Density-matrix bounds for the cyanate ion (NCO⁻) as O–C–N bends, (8e, 8o)

The model geometry is linear, with these bond lengths in Å: C–O 1.22; C–N 1.19. From there the angle O–C–N is set to θ = 105°, 120°, 135°, 150°, 165° and 180°. At each point H is the Coulomb Hamiltonian of 8 electrons in the 8 natural orbitals of a ¹A′ CASSCF/cc-pVDZ solution, with 7 inner orbitals (6 a′, 1 a″) kept full. This finite model is defined by its integrals in double precision, and its lower bounds say nothing about the continuum.

Orbitals at 165° (Cs labels; main atomic weights):
1 (a′): σ(C–O); O 2p 58%, C 2s 25%
2 (a′): σ(C–N); N 2p 51%, C 2p 29%
3 (a″): π(C–N); N 2p 65%, C 2p 30%
4 (a′): in-plane π(C–N); N 2p 63%, C 2p 30%
5 (a′): in-plane π*(C–O, C–N); C 2p 46%, N 2p 35%
6 (a″): π*(C–O, C–N); C 2p 51%, N 2p 34%
7 (a′): σ*(C–O, C–N); C 2s 47%, N 2p 22%
8 (a′): σ*(C–O, C–N); C 2p 41%, O 2p 16%, O 2s 11%, non-valence 16%

E(θ) is H's lowest singlet eigenvalue, in millihartree (mEh) from −167.197 hartree. The correlation energy will mean its depth below the restricted Hartree–Fock solution of H that is reached from Φ, the closed-shell determinant of these orbitals with most weight in that state. How do the lower bounds hold up along this path, and do MP2 or coupled cluster fall below them?

Energy bounds are rounded outwards (lower ones down, upper ones up), and MP2, CCSD and CCSD(T) energies towards E. The bounds' gaps, and the percentages that follow, come from the printed numbers.

⟨H⟩ is linear in the one- and two-electron density matrices (the moments), so its minimum under conditions that every state obeys is a lower bound, here certified in interval arithmetic. The minimizing moments are called the optimum. With annihilators a, occupations n = a†a and their total N, ⟨B†B⟩ ≥ 0 for any linear combination B of monomials aa (D), a†a† (Q) or a†a (G). For aaa (T1) or a†aa (T2), the three-electron terms cancel in ⟨B†B + BB†⟩ ≥ 0. The moments are spin-invariant, and obey the sum rules ⟨X(N − 8)⟩ = ⟨XS_z⟩ = 0 for X = 1 or a†a.

Full CI gives the trial state Ψ (¹A′), which is numerically exact, so the gaps below are the lower bounds' own slack.
θ | natural occupations | weight of Φ | correlation energy | E ≤
105° | 1.99 1.98 1.95 1.87 0.14 0.05 0.02 0.01 | 0.89 | 139 | 58.586
120° | 1.99 1.98 1.95 1.89 0.11 0.05 0.02 0.01 | 0.91 | 141 | −19.236
135° | 1.98 1.98 1.95 1.93 0.08 0.05 0.02 0.01 | 0.92 | 136 | −74.118
150° | 1.98 1.98 1.95 1.94 0.06 0.05 0.02 0.01 | 0.93 | 131 | −108.920
165° | 1.99 1.98 1.95 1.95 0.05 0.05 0.02 0.01 | 0.94 | 127 | −127.764
180° | 1.99 1.98 1.95 1.95 0.05 0.05 0.02 0.01 | 0.94 | 126 | −133.500

Lower bounds, with each gap as a share of the correlation energy:
θ | DQ | DQG | DQG+T1 | DQG+T1+T2
105° | −596 (471%) | 41.64 (12%) | 52.08 (4.7%) | 57.835 (0.54%)
120° | −638 (439%) | −33.54 (10%) | −24.94 (4.0%) | −20.024 (0.56%)
135° | −669 (437%) | −86.01 (8.7%) | −79.10 (3.7%) | −74.852 (0.54%)
150° | −693 (446%) | −119.06 (7.7%) | −113.36 (3.4%) | −109.578 (0.50%)
165° | −707 (456%) | −136.91 (7.2%) | −131.90 (3.3%) | −128.373 (0.48%)
180° | −714 (461%) | −142.73 (7.3%) | −137.52 (3.2%) | −134.095 (0.47%)
mean seconds | 0.4 | 0.7 | 1.4 | 9.1

Next is the DQG optimum, uncertified. An eigenvalue is the least value of a condition's mean square over B with coefficients of norm 1 (– if above −10⁻⁵).
θ | DQG gap | largest difference from Ψ's occupations | T1 eigenvalue | T2 eigenvalue | gap closed by T1
105° | 16.946 | 0.021 | −0.011 | −0.016 | 62%
120° | 14.304 | 0.018 | −0.0093 | −0.012 | 60%
135° | 11.892 | 0.014 | −0.0079 | −0.010 | 58%
150° | 10.14 | 0.0097 | −0.0068 | −0.0090 | 56%
165° | 9.146 | 0.0065 | −0.0059 | −0.0076 | 55%
180° | 9.23 | 0.0055 | −0.0050 | −0.0065 | 56%

At 105°, where the DQG gap is largest in mEh, Ψ has the leading weights |22220000⟩ 0.895, |22202000⟩ 0.050, |22111100⟩ 0.019 (digits are occupations of that point's natural orbitals, in order). The DQG optimum violates T2, for example on orbitals 3 [π(C–N)], 4 [in-plane π(C–N)] and 6 [π*(C–O, C–N)]. Take B₁ = a†₆↓a₆↑a₃↑ and B₂ = a†₄↓a₄↑a₃↑ (braces are anticommutators).
rounded mean of | Ψ | DQG
{B₁†, B₁} = n₃↑n₆↑(1−n₆↓) + (1−n₃↑)(1−n₆↑)n₆↓ = n₆↓ + n₃↑n₆↑ − n₃↑n₆↓ − n₆↑n₆↓ | 0.004 | 0.002
{B₂†, B₂} = n₃↑n₄↑(1−n₄↓) + (1−n₃↑)(1−n₄↑)n₄↓ | 0.006 | 0.001
{B₁†, B₂} = [n₃↑ + (1−n₃↑)]a†₄↓a†₆↑a₆↓a₄↑ = a†₄↓a†₆↑a₆↓a₄↑ | 0.003 | 0.006
In the last column the cross term's size exceeds the Cauchy–Schwarz limit √(0.002×0.001) = 0.001. For B = B₁ − B₂, ⟨B†B + BB†⟩ = 0.002 + 0.001 − 2×0.006 = −0.009, against 0.004 in Ψ. Alone, this 2×2 block gives E ≥ 41.91, closing 1.6% of the gap.

That optimum also violates T1, for example on orbitals 4 [in-plane π(C–N)], 5 [in-plane π*(C–N)] and 6 [π*(C–O, C–N)]. Take B₁ = a₆↓a₅↑a₄↑ and B₂ = a₆↑a₅↑a₄↓.
rounded mean of | Ψ | DQG
{B₁†, B₁} = n₄↑n₅↑n₆↓ + (1−n₄↑)(1−n₅↑)(1−n₆↓) = 1 − n₄↑ − n₅↑ − n₆↓ + n₄↑n₅↑ + n₄↑n₆↓ + n₅↑n₆↓ | 0.0042 | 0.0042
{B₂†, B₂} = n₄↓n₅↑n₆↑ + (1−n₄↓)(1−n₅↑)(1−n₆↑) | 0.0061 | 0.0013
{B₁†, B₂} = [n₅↑ + (1−n₅↑)]a†₄↑a†₆↓a₆↑a₄↓ = a†₄↑a†₆↓a₆↑a₄↓ | 0.0031 | 0.0058
In the last column the cross term's size exceeds the Cauchy–Schwarz limit √(0.0042×0.0013) = 0.0023. For B = B₁ − B₂, ⟨B†B + BB†⟩ = 0.0042 + 0.0013 − 2×0.0058 = −0.0061, against 0.0041 in Ψ. Alone, this 2×2 block gives E ≥ 41.73, closing 0.5% of the gap.

At 165°, Ψ has the leading weights |22220000⟩ 0.937, |22111100⟩ 0.015, |22202000⟩ 0.011. The DQG optimum violates T1, for example on orbitals 1 [σ(C–O)], 5 [in-plane π*(C–O, C–N)] and 7, 8 [σ*(C–O, C–N)]. Take B₁ = a₇↑a₅↑a₁↓ and B₂ = a₈↑a₅↑a₁↓.
rounded mean of | Ψ | DQG
{B₁†, B₁} = n₁↓n₅↑n₇↑ + (1−n₁↓)(1−n₅↑)(1−n₇↑) = 1 − n₁↓ − n₅↑ − n₇↑ + n₁↓n₅↑ + n₁↓n₇↑ + n₅↑n₇↑ | 0.0047 | 0.0030
{B₂†, B₂} = n₁↓n₅↑n₈↑ + (1−n₁↓)(1−n₅↑)(1−n₈↑) | 0.0021 | 0.0000
{B₁†, B₂} = [n₁↓n₅↑ − (1−n₁↓)(1−n₅↑)]a†₇↑a₈↑ = −(1 − n₁↓ − n₅↑)a†₇↑a₈↑ | −0.0021 | −0.0023
In the last column B₂ has a mean square of about zero, which by Cauchy–Schwarz leaves no room for such a cross term. For B = B₁ + B₂, ⟨B†B + BB†⟩ = 0.0030 + 0.0000 − 2×0.0023 = −0.0016, against 0.0026 in Ψ. Alone, this 2×2 block gives E ≥ −136.85, closing 0.7% of the gap.

That optimum also violates T2, for example on orbitals 1 [σ(C–O)], 3 [π(C–N)], 4 [in-plane π(C–N)], 5 [in-plane π*(C–O, C–N)], 6 [π*(C–O, C–N)] and 8 [σ*(C–O, C–N)]. Take B₁ = a†₆↓a₄↑a₁↑, B₂ = a†₃↓a₅↑a₁↑ and B₃ = a†₃↓a₈↑a₁↑.
rounded mean of | Ψ | DQG
{B₁†, B₁} = n₁↑n₄↑(1−n₆↓) + (1−n₁↑)(1−n₄↑)n₆↓ = n₆↓ + n₁↑n₄↑ − n₁↑n₆↓ − n₄↑n₆↓ | 0.9519 | 0.9548
{B₂†, B₂} = n₁↑(1−n₃↓)n₅↑ + (1−n₁↑)n₃↓(1−n₅↑) | 0.0104 | 0.0073
{B₃†, B₃} = n₁↑(1−n₃↓)n₈↑ + (1−n₁↑)n₃↓(1−n₈↑) | 0.0038 | 0.0006
{B₁†, B₂} = [n₁↑ + (1−n₁↑)]a†₃↓a†₄↑a₆↓a₅↑ = a†₃↓a†₄↑a₆↓a₅↑ | 0.0706 | 0.0794
{B₁†, B₃} = −[n₁↑ + (1−n₁↑)]a†₃↓a†₄↑a₈↑a₆↓ = −a†₃↓a†₄↑a₈↑a₆↓ | 0.0067 | 0.0029
{B₂†, B₃} = [n₁↑(1−n₃↓) − (1−n₁↑)n₃↓]a†₅↑a₈↑ = (n₁↑ − n₃↓)a†₅↑a₈↑ | 0.0027 | 0.0023
For B = B₁ − 9B₂ + 9B₃, the last column gives ⟨B†B + BB†⟩ = 0.9548 + 81×0.0073 + 81×0.0006 − 18×0.0794 + 18×0.0029 − 162×0.0023 = −0.1549, against 0.5145 in Ψ. Alone, this 3×3 block gives E ≥ −136.88, closing 0.3% of the gap.

At 180°, Ψ has the leading weights |22220000⟩ 0.939, |22111100⟩ 0.015, |22022000⟩ 0.010. The DQG optimum violates T2, for example on orbitals 1 [σ(C–O)], 3 [π(C–N)] and 7, 8 [σ*(C–O, C–N)]. Take B₁ = a†₃↓a₇↑a₁↑ and B₂ = a†₃↓a₈↑a₁↑.
rounded mean of | Ψ | DQG
{B₁†, B₁} = n₁↑(1−n₃↓)n₇↑ + (1−n₁↑)n₃↓(1−n₇↑) = n₃↓ − n₁↑n₃↓ + n₁↑n₇↑ − n₃↓n₇↑ | 0.0060 | 0.0048
{B₂†, B₂} = n₁↑(1−n₃↓)n₈↑ + (1−n₁↑)n₃↓(1−n₈↑) | 0.0029 | 0.0001
{B₁†, B₂} = [n₁↑(1−n₃↓) − (1−n₁↑)n₃↓]a†₇↑a₈↑ = (n₁↑ − n₃↓)a†₇↑a₈↑ | 0.0032 | 0.0029
In the last column the cross term's size exceeds the Cauchy–Schwarz limit √(0.0048×0.0001) = 0.0007. For B = B₁ − 2B₂, ⟨B†B + BB†⟩ = 0.0048 + 4×0.0001 − 4×0.0029 = −0.0064, against 0.0048 in Ψ. Alone, this 2×2 block, the better of two tried, gives E ≥ −142.68, closing 0.5% of the gap.

MP2, CCSD (iterated from the CISD amplitudes) and CCSD(T) are floating-point values for the same H, on the restricted Hartree–Fock solution that Φ relaxes to.
θ | HOMO–LUMO gap (hartree) | MP2 | CCSD | CCSD(T)
105° | 0.57 | 85.6 | 62.6 | 59.62
120° | 0.61 | −3.6 | −16.7 | −17.86
135° | 0.68 | −62.7 | −72.1 | −72.88
150° | 0.75 | −99.0 | −107.15 | −107.83
165° | 0.83 | −118.6 | −126.27 | −126.77
180° | 0.88 | −124.7 | −132.17 | −132.55
All the values shown lie above the upper bounds, and so above E.

One point's lower bound and another's upper bound enclose E(105°) − E(180°), which the trial energies put at 192.086.
conditions | at least | at most | width over that
DQG | 41.64 − (−133.500) = 175.14 | 58.586 − (−142.73) = 201.316 | 14%
DQG+T1 | 52.08 − (−133.500) = 185.58 | 58.586 − (−137.52) = 196.106 | 5.5%
DQG+T1+T2 | 57.835 − (−133.500) = 191.335 | 58.586 − (−134.095) = 192.681 | 0.70%
DQG+T1 proves that 180° is the lowest of these points in this orbital space, whereas DQG cannot rule out 165°.